First hole band in a continuum model of twisted bilayer WS₂ at 2°, with a 2 meV bias

Take a moiré period of 9.1 nm and a mass of 0.4 mₑ, rounded so that a wave p = (h, j), in reciprocal vectors 60° apart, costs 61|p|² = 61(h² + hj + j²) meV. Summing over g = (1, 0), (−1, 1), (0, −1), and with illustrative couplings, one valley's holes see −22 Σ cos(g·r + 128°) + 1 in layer 1 and −22 Σ cos(g·r − 128°) − 1 in layer 2. Tunnelling out of layer 2 multiplies by −6 Σ exp(iq·r), over q = (−1/3, −1/3), (2/3, −1/3), (−1/3, 2/3). Bloch vector k has p = k + G + K in layer 1 and k + G − K in layer 2, with K = (1/3, 1/3). G is any reciprocal vector. With bands E₁(k) ≤ E₂(k) ≤ …, bound the first one's width W and the gap Δ = min E₂ − max E₁, and test whether the band is topological.

Bounds not marked as approximate are rounded outwards (lower ones down, upper ones up), scaled squared distances up and margins down. Percentages and bounds on W and Δ come from the printed numbers.

The potential is at least −66.4 and the tunnelling at most 18 in norm, so H ≥ 61|p|² − 84.4. Using that on the waves beyond a cutoff, in the Schur complement, gives a lower matrix to set against Ritz's. At Γ and ±K, combine each wave with its turns by 120°, which takes (1, 0) to (−1, 1), and by 240°, weighted by 1, ωᵐ and ω²ᵐ, with ω = exp(2πi/3). H conserves this rotation index m, and the waves with |p|² ≤ 1/3 give these small matrices:

k | m | layer: diagonal entry | size of coupling | lowest level ≤ | with more waves
Γ | 0 | 1: 61/3 + 1 − 22 cos 128° ≈ 34.88; 2: 61/3 − 1 − 22 cos 128° ≈ 32.88 | 12 | 21.84 | [18.39, 18.40]
Γ | 1 | 1: 61/3 + 1 − 22 cos 248° ≈ 29.575; 2: 61/3 − 1 − 22 cos 248° ≈ 27.575 | 6 | 22.50 | [16.68, 16.69]
Γ | 2 | 1: 61/3 + 1 − 22 cos 8° ≈ −0.45; 2: 61/3 − 1 − 22 cos 8° ≈ −2.45 | 6 | −7.53 | [−12.84, −12.83]
K | 0 | 1: 61/3 + 1 − 22 cos 128° ≈ 34.88; 2: −1 | 6√3 | −3.79 | [−16.39, −16.38]
K | 1 | 1: 61/3 + 1 − 22 cos 8° ≈ −0.45 | – | −0.45 | [−9.07, −9.06]
K | 2 | 1: 61/3 + 1 − 22 cos 248° ≈ 29.575 | – | 29.58 | [22.98, 22.99]
−K | 0 | 1: 1; 2: 61/3 − 1 − 22 cos 128° ≈ 32.88 | 6√3 | −2.08 | [−14.50, −14.49]
−K | 1 | 2: 61/3 − 1 − 22 cos 8° ≈ −2.45 | – | −2.45 | [−11.04, −11.03]
−K | 2 | 2: 61/3 − 1 − 22 cos 248° ≈ 27.575 | – | 27.58 | [21.30, 21.31]

In the whole zone |k| ≤ 1/√3, and one lower matrix serves for all levels below −5 if the omitted waves lie higher:

waves | omitted waves at least | upper − lower for E₁ and E₂ at the corners
24 | 61(√(13/3) − 1/√3)² − 84.4 ≈ 54 | up to about 2.2
42 | 61(√(19/3) − 1/√3)² − 84.4 ≈ 145 | up to about 0.085
72 | 61(√(31/3) − 1/√3)² − 84.4 ≈ 340 | up to about 0.00070

The rotations and a mirror with complex conjugation leave 1/6 of the zone, a triangle with corners Γ = (0, 0), K′ = (2/3, −1/3) and K = (1/3, 1/3) (K′ is equivalent to −K). Cut it into cells, and let μ ≤ E₁ be the lower matrix's least eigenvalue. For any point c, μ − 61|k − c|² is concave in k, so its least value at the corners bounds the whole cell. With rounded entries, four triangles give E₁ ≥ −18.96:

corners | μ there | c | 61 × squared distance to c | least difference
Γ, (1/3, −1/6), (1/6, 1/6) | −12.84, −13.56, −14.42 | (0.19, 0.03) | 2.61, 1.90, 0.98 | −15.46
(1/6, 1/6), (1/3, −1/6), K | −14.42, −13.56, −16.39 | (0.33, 0.13) | 1.35, 5.31, 2.57 | −18.96
(1/3, −1/6), (1/2, 0), K | −13.56, −14.45, −16.39 | (0.33, 0.13) | 5.31, 1.45, 2.57 | −18.96
(1/3, −1/6), K′, (1/2, 0) | −13.56, −14.50, −14.45 | (0.53, −0.17) | 2.33, 1.41, 1.51 | −15.96

From above, freeze each cell's lowest state at its centre. Its energy is convex in k, so the corners prove E₁ ≤ −8.47:

corners | frozen state's energy there
Γ, (1/3, −1/6), (1/6, 1/6) | −10.80, −11.69, −12.22
(1/6, 1/6), (1/3, −1/6), K | −14.01, −8.47, −13.34
(1/3, −1/6), (1/2, 0), K | −8.53, −14.01, −13.27
(1/3, −1/6), K′, (1/2, 0) | −11.97, −12.91, −12.13

E₂ is bounded from below like E₁, after adding to the lower matrix a large multiple of the projector on the centre's lowest state, which has rank one. Conversely, E₁ ≤ −16.3823 at K, E₁ ≥ −12.8334 at Γ and E₂ ≤ −11.4294 at about (0.552, −0.104), found by the bisection below, so Δ ≤ 1.4040 and W ≥ 3.5489. The slack is the distance to that, as a share of it. Now bisect the worst cell repeatedly, each half keeping its parent's bound if that is better. Here the corner values and distances aren't rounded.

triangles, at most | min E₁ ≥ | max E₁ ≤ | min E₂ ≥ | W ≤ | slack | time
4 | −18.92 | −8.47 | −14.09 | 10.45 | 194% | 0.2 s
16 | −16.40 | −12.22 | −11.62 | 4.18 | 18% | 0.8 s
64 | −16.3826 | −12.8329 | −11.4304 | 3.5497 | 0.023% | 3.5 s

So 3.5489 ≤ W ≤ 3.5497 and 1.4025 ≤ Δ ≤ 1.4040 meV. The band is isolated, with Δ/W ≥ 0.39, and has m = 2, 0 and 0 at Γ, K and −K. Up to sign, their sum is the Chern number modulo 3, so it isn't zero.

As the phase varies from its 128°, these are the lowest state's m and the least margin by which it lies below the next:

phase | Γ | K | −K
10° | 0, by 29 | 0, by 28 | 0, by 28
40° | 0, by 24 | 0, by 27 | 0, by 26
70° | 0, by 0.46 | 0, by 16 | 0, by 12
100° | 2, by 5.9 | 0, by 8.3 | 0, by 4.5
130° | 2, by 5.9 | 0, by 7.3 | 0, by 3.5
160° | 2, by 7.2 | 0, by 10 | 0, by 6.8

So bands 1 and 2 touch at Γ between 70 and 100°.